Energy bounds for the spin-1 XXZ chain with random bonds

An infinite chain has spins Sₙ of length 1 (ħ = 1). A bond of type A adds 0.5 (SˣₙSˣₙ₊₁ + SʸₙSʸₙ₊₁) + 0.25 SᶻₙSᶻₙ₊₁ to H, and one of type B adds SˣₙSˣₙ₊₁ + SʸₙSʸₙ₊₁ + 0.5 SᶻₙSᶻₙ₊₁. Each site adds 0.5 (Sᶻₙ)². Each bond is independently A with probability 3/4. Bound the ground-state energy per site, e.

Bounds are rounded outwards (lower ones down, upper ones up). Gaps and percentages come from the printed numbers.

Share each term equally among the windows of three spins that hold it. H is the sum of the windows' operators, so e is at least the mean of their lowest levels.

bonds | frequency | operator | lowest level
AA | 9/16 | 0.25 (Sˣ₁Sˣ₂ + Sʸ₁Sʸ₂) + 0.125 Sᶻ₁Sᶻ₂ + 0.25 (Sˣ₂Sˣ₃ + Sʸ₂Sʸ₃) + 0.125 Sᶻ₂Sᶻ₃ + (1/6) (Sᶻ₁)² + (1/6) (Sᶻ₂)² + (1/6) (Sᶻ₃)² | −0.4740
AB | 3/16 | 0.25 (Sˣ₁Sˣ₂ + Sʸ₁Sʸ₂) + 0.125 Sᶻ₁Sᶻ₂ + 0.5 (Sˣ₂Sˣ₃ + Sʸ₂Sʸ₃) + 0.25 Sᶻ₂Sᶻ₃ + (1/6) (Sᶻ₁)² + (1/6) (Sᶻ₂)² + (1/6) (Sᶻ₃)² | −0.8268
BA | 3/16 | 0.5 (Sˣ₁Sˣ₂ + Sʸ₁Sʸ₂) + 0.25 Sᶻ₁Sᶻ₂ + 0.25 (Sˣ₂Sˣ₃ + Sʸ₂Sʸ₃) + 0.125 Sᶻ₂Sᶻ₃ + (1/6) (Sᶻ₁)² + (1/6) (Sᶻ₂)² + (1/6) (Sᶻ₃)² | −0.8268
BB | 1/16 | 0.5 (Sˣ₁Sˣ₂ + Sʸ₁Sʸ₂) + 0.25 Sᶻ₁Sᶻ₂ + 0.5 (Sˣ₂Sˣ₃ + Sʸ₂Sʸ₃) + 0.25 Sᶻ₂Sᶻ₃ + (1/6) (Sᶻ₁)² + (1/6) (Sᶻ₂)² + (1/6) (Sᶻ₃)² | −(11 + √265)/24 ≈ −1.1366

So e ≥ −0.6478.

From above, cut the chain into blocks in symmetrized ground states, so that cut bonds average to zero. For example, open blocks have ground energies −0.425 for A, −1.186 for B, −1.173 for AAA, −1.867 for AAB, −1.796 for ABA, −2.416 for ABB, −2.578 for BAB and −3.060 for BBB. Cuts chosen from left to right, each after seeing the bonds of the longest allowed block and the next bond, give e ≤ −0.346 for blocks of up to 2 spins, −0.449 for 4, −0.480 for 6 and −0.495 for 8.

In the optimized lower bounds below, each window may pass to the next any operator on their common spins, which can beat the shares printed above. A gap is the distance to −0.495, as a fraction of that bound's depth below the infinite-temperature energy of 1/3.

spins | words | equal shares | gap | optimized | gap | time
3 | 4 | −0.6478 | 18% | −0.620 | 15% | 0.3 s
4 | 8 | −0.616 | 15% | −0.585 | 11% | 2 s

Hence −0.585 ≤ e ≤ −0.495. The lower bound comes from the optimized windows of four spins in this table, by a separate certificate that is not printed. As an uncertified estimate, a matrix-product state on a typical sample of 1500 bonds has −0.539 per site, which suggests that roughly 49% of this gap is the upper bound's.